One electron on the bare nuclei of C₂H₂O₃S (SMILES O=C(O)C(=O)S)

The 8 nuclei of C₂H₂O₃S are fixed by this idealized Z-matrix, in bohr and degrees:
O1
C2 O1 2.3
O3 C2 2.55 O1 123
C4 C2 2.9 O1 125 O3 180
O5 C4 2.3 C2 127 O1 −90
S6 C4 3.25 C2 105 O1 90
H7 O3 1.85 C2 105 O1 0
H8 S6 2.55 C4 95 C2 180
One nonrelativistic electron in ℝ³ has H = −½Δ − Σ Zᵢ/rᵢ in atomic units. We enclose the deepest levels of this ion, C₂H₂O₃S⁵³⁺.

Bounds are rounded outwards (lower ones down, upper ones up). Percentages come from the printed numbers.

Near a nucleus Z, the other 7 attract by Φ + U₁ + U₂ + …, where the multipole Uₗ has the angular mean square (Mₗrˡ)²/(2l+1), so M₁ is the field. Its 1s level should be near e = −Z²/2 − Φ. Distances are shown rounded, but all sums use them unrounded.
S6: Φ = 8/6.25 + 6/4.88 + 8/6.12 + 6/3.25 + 8/5.01 + 1/7.56 + 1/2.55 ≈ 7.785, so e ≈ −135.785. The fields, 0.57 from C4, 0.32 from O5, 0.25 from C2, 0.21 from O3 and 3 more, combine to M₁ = 1.37; M₂ = 0.263 and M₃ = 0.070.

Cutting space into disjoint balls and their exterior, with Neumann conditions, lowers every level. For a nucleus alone in a ball of radius d, the slopes of hydrogen's regular s and p solutions at Zd give floors, in units of Z²: S (d = 0.9) has its first two levels above −0.501×256 and −0.127×256; O (d = 0.6) has no level under −0.509×64; C (d = 0.7) has no level under −0.522×36; H (d = 0.5) has no level under −3.056. In O3's ball the others attract by at most Σ Z/(distance − 0.6) ≈ 8/3.66 + 6/1.95 + 6/3.92 + 8/5.43 + 16/5.52 + 1/1.25 + 1/7.45, which rounds up to 12.1. The exterior's potential is harmonic, so it is lowest on some ball's surface. For each ball, here are that attraction, the floors under its first two levels, and the floor under the potential on its surface.
ball | others | first | second | surface
O1 | 11.9 | −44.5 | – | −25.3
C2 | 18.5 | −37.3 | – | −27.1
O3 | 12.1 | −44.7 | – | −25.5
C4 | 18.6 | −37.4 | – | −27.2
O5 | 12.0 | −44.6 | – | −25.4
S6 | 9.8 | −138.1 | −42.4 | −27.6
H7 (the worst H) | 14.7 | −17.8 | – | −16.7
So at most one level lies under ρ = −44.7, set by O3's first level, and the ground energy is at least −138.1, against −1458 for the united atom. The balls tried give no ρ a full hartree above the 1s levels of C and O, so those aren't enclosed.

With that count, Temple's lower bound lies about σ²/(−44.7 − e) under the energy of a trial function with variance σ². A plain 1s has σ² ≈ M₁²/Z² + 9M₂²/2Z⁴ + 45M₃²/Z⁶. The factor 1 + Σ Uₗ(1/(lZ²) + r/((l+1)Z)), over l ≤ L, cancels those multipoles and gains about 9M₁²/4Z⁴ + 15M₂²/2Z⁶ + 525M₃²/8Z⁸.
S6: σ² ≈ 1.37²/256 + 0.263²/14564 + 0.070²/372827 ≈ 0.0073, and with every remainder bounded it is at most 0.0074, costing 0.0074/91.1 = 8.1×10⁻⁵. Polarizing gains 6.4×10⁻⁵ + 3.1×10⁻⁸ + 7.5×10⁻¹¹, and leaves σ² ≤ 5.3×10⁻⁶, 4.5×10⁻⁸, 3.0×10⁻⁸ for L = 1, 2, 3.

Temple's and Ritz's bounds take 80 ms of interval arithmetic. The table has the level's enclosure without polarization, its widths before rounding as L grows, and the best enclosure.
level | near | L=0 | widths at L=1, 2, 3 | best | width/Φ
1 | S6 | [−135.784672, −135.784591] | 6×10⁻⁸, 5×10⁻¹⁰, 3×10⁻¹⁰ | [−135.784655518, −135.784655517] | 1×10⁻⁸%

To more digits S6's e is in [−135.7845912, −135.7845911], so level 1 lies between 6.43×10⁻⁵ and 6.45×10⁻⁵ below it. The balls' −138.1 was 1.7% too low.